Ground-state bootstrap of a chain of double wells

On the whole of ℝ⁴, with ħ = 1, H = ½(p_x² + p_y² + p_z² + p_w²) + V and
  V = −(x² + y² + z² + w²) + 0.1(x⁴ + y⁴ + z⁴ + w⁴) + (x²y² + y²z² + z²w²) + 0.25x².
Bound the ground energy E₀ on both sides.

Bounds, including derived ones, are rounded outwards (lower ones down, upper ones up). Widths and growth factors come from the printed numbers.

Expanded, V = 0.1x⁴ + x²y² + 0.1y⁴ + y²z² + 0.1z⁴ + z²w² + 0.1w⁴ − 0.75x² − y² − z² − w². The ground state is invariant under w → −w, z → −z, y → −y and x → −x. The partial derivatives of V are
  V_x = 0.4x³ + 2xy² − 1.5x
  V_y = 2x²y + 0.4y³ + 2yz² − 2y
  V_z = 2y²z + 0.4z³ + 2zw² − 2z
  V_w = 2z²w + 0.4w³ − 2w
Stationarity, ⟨[H, O]⟩ = 0, gives
  O = xp_x: ⟨p_x²⟩ = 0.4⟨x⁴⟩ + 2⟨x²y²⟩ − 1.5⟨x²⟩
  O = yp_y: ⟨p_y²⟩ = 2⟨x²y²⟩ + 0.4⟨y⁴⟩ + 2⟨y²z²⟩ − 2⟨y²⟩
  O = zp_z: ⟨p_z²⟩ = 2⟨y²z²⟩ + 0.4⟨z⁴⟩ + 2⟨z²w²⟩ − 2⟨z²⟩
  O = wp_w: ⟨p_w²⟩ = 2⟨z²w²⟩ + 0.4⟨w⁴⟩ − 2⟨w²⟩
So E₀ = ⟨ε⟩, with ε = 0.3x⁴ + 3x²y² + 0.3y⁴ + 3y²z² + 0.3z⁴ + 3z²w² + 0.3w⁴ − 1.5x² − 2y² − 2z² − 2w².

Every state has ⟨O†O⟩ ≥ 0, and the ground state also has ⟨O†[H, O]⟩ ≥ 0, as O cannot lower its energy. For O = ∂_x + W, with a polynomial W, these are ⟨P⟩ ≥ 0 and ⟨N⟩ ≥ 0, where
  P = xV_x + W² − W_x, N = ½V_xx − 2WV_x + 0.5|∇W|², and likewise in the other variables.

From below:
  O = ∂_x + 0.5x: P₁ = 0.4x⁴ + 2x²y² − 1.25x² − 0.5
  O = ∂_y + 0.1y: P₂ = 2x²y² + 0.4y⁴ + 2y²z² − 1.99y² − 0.1
  O = ∂_z + 0.5z: P₃ = 2y²z² + 0.4z⁴ + 2z²w² − 1.75z² − 0.5
  O = ∂_w + 0.1w: P₄ = 2z²w² + 0.4w⁴ − 1.99w² − 0.1
  ε − 0.5P₁ − 0.5P₂ − 0.5P₃ − 0.5P₄ = 0.1x⁴ + x²y² + 0.1y⁴ + y²z² + 0.1z⁴ + z²w² + 0.1w⁴ − 0.875x² − 1.005y² − 1.125z² − 1.005w² + 0.6
This equals −4.6 + 0.829x²y² + 0.955y²z² + 0.822z²w² + vᵀGv, where the positive pivots of G's Gaussian elimination show that it is a sum of squares:
  v = (w², z², y², x², 1), G = [0.1, 0.089, 0, 0, −0.5025; 0.089, 0.1, 0.0225, 0, −0.5625; 0, 0.0225, 0.1, 0.0855, −0.5025; 0, 0, 0.0855, 0.1, −0.4375; −0.5025, −0.5625, −0.5025, −0.4375, 5.2], pivots ≈ 0.10, 0.021, 0.076, 0.0034, 0.12
Hence E₀ ≥ −4.6.

From above:
  O = ∂_x + 1.6x: N₅ = −1.28x⁴ − 6.4x²y² + 5.4x² + y² + 0.53
  O = ∂_y + 2.3y: N₆ = −9.2x²y² − 1.84y⁴ − 9.2y²z² + x² + 9.8y² + z² + 1.645
  O = ∂_z + 2.2z: N₇ = −8.8y²z² − 1.76z⁴ − 8.8z²w² + y² + 9.4z² + w² + 1.42
  O = ∂_w + 1.6w: N₈ = −6.4z²w² − 1.28w⁴ + z² + 7w² + 0.28
  −ε − 0.237N₅ − 0.164N₆ − 0.172N₇ − 0.238N₈ = 0.00336x⁴ + 0.0256x²y² + 0.00176y⁴ + 0.0224y²z² + 0.00272z⁴ + 0.0368z²w² + 0.00464w⁴ + 0.0562x² − 0.0162y² − 0.0188z² + 0.162w² − 0.70627
This equals −0.8 + 0.057x² + 0.026x²y² + 0.019y²z² + 0.16w² + 0.037z²w² + vᵀGv:
  v = (w², z², y², x², 1), G = [0.00464, −0.0001, 0, 0, 0.001; −0.0001, 0.00272, 0.0017, 0, −0.0094; 0, 0.0017, 0.00176, −0.0002, −0.0081; 0, 0, −0.0002, 0.00336, −0.0004; 0.001, −0.0094, −0.0081, −0.0004, 0.09373], pivots ≈ 0.0046, 0.0027, 7.0×10⁻⁴, 0.0033, 0.054
Hence E₀ ≤ 0.8.

Give weight 1 to x, y, z and w and weight 2 to each momentum. Both conditions, for all O up to a total weight, and stationarity, for products of two such O, form a semidefinite program in the moments. Its least and greatest ⟨H⟩ bound E₀, and its duals are checked exactly. The width between the bounds is relative to the zero-point energy, E₀ − min V ≈ 4.39.

constraints | free moments | lower | upper | width | seconds
⟨V⟩ with position moments only | 14 | −5.0001 | none | — | 0.07
weight 2, without ⟨O†[H, O]⟩ ≥ 0 | 14 | −4.46 | none | — | 0.1
weight 2 (19 operators) | 14 | −4.46 | 0.63 | 1.2 | 0.1
weight 3 (55 operators) | 40 | −0.86 | 0.45 | 0.30 | 0.5
weight 4 (140 operators) | 93 | −0.639 | −0.002 | 0.15 | 3
weight 5 (316 operators) | 205 | −0.6151 | −0.514 | 0.023 | 34

Trial states give E₀ ≤ −0.35 (Hartree product) and E₀ ≤ −0.6130 (26 oscillator states a variable). The bootstrap's upper bound passes the first at weight 5.

With constraints left out at weight 4, each bound's distance from the opposite end of the best interval, [−0.6151, −0.6130], grows by the factor in brackets:

restriction | lower | upper
momenta appear in no product | −1.05 (×17) | 0.57 (×1.9)
no product of two momenta | −0.694 (×3.1) | 0.08 (×1.1)
⟨O†[H, O]⟩ ≥ 0 only to weight 3, stationarity kept | −0.86 (×9.5) | 0.45 (×1.7)
⟨O†O⟩ only to weight 3 | −0.84 (×8.7) | 0.18 (×1.3)
no O of weight 4 acts on z | −0.74 (×4.9) | 0.33 (×1.5)

The same constraints bound other means. The further columns are uncertified.

mean of | certified at weight 4 | a loose optimum at weight 2, without ⟨O†[H, O]⟩ ≥ 0 | Hartree product state
x² | [0.4, 1.9] | 0.9041 | 0.54
y² | [0.3, 2.1] | 4.03 | 0.89
z² | [0.1, 1.6] | 1.10 | 0.20
w² | [1.0, 3.6] | 4.03 | 3.10
x²y² | [0.33, 0.56] | 0 within 10⁻⁴ | 0.48
z²w² | [0.41, 0.67] | 0 within 10⁻⁴ | 0.62
y²w² | [0.5, 7.5] | 20.30 | 2.77
x⁴ | [0.8, 6.1] | 4.082 | 0.80
p_x² | [0.28, 0.80] | 0.28 | 0.47

The loose optimum has ⟨x⁴⟩/⟨x²⟩² = 4.99, while the true ratio is in [0.2, 39]. The variance of w is at least 1, so the dipole sum rule makes its polarizability at least 4 × 1² ≥ 4.000. The harmonic approximation min V + ½Σω, with min V ≈ −5 and ω ≈ 2.00, 2.00, 2.92, 4.24, gives 0.58, which is provably too high.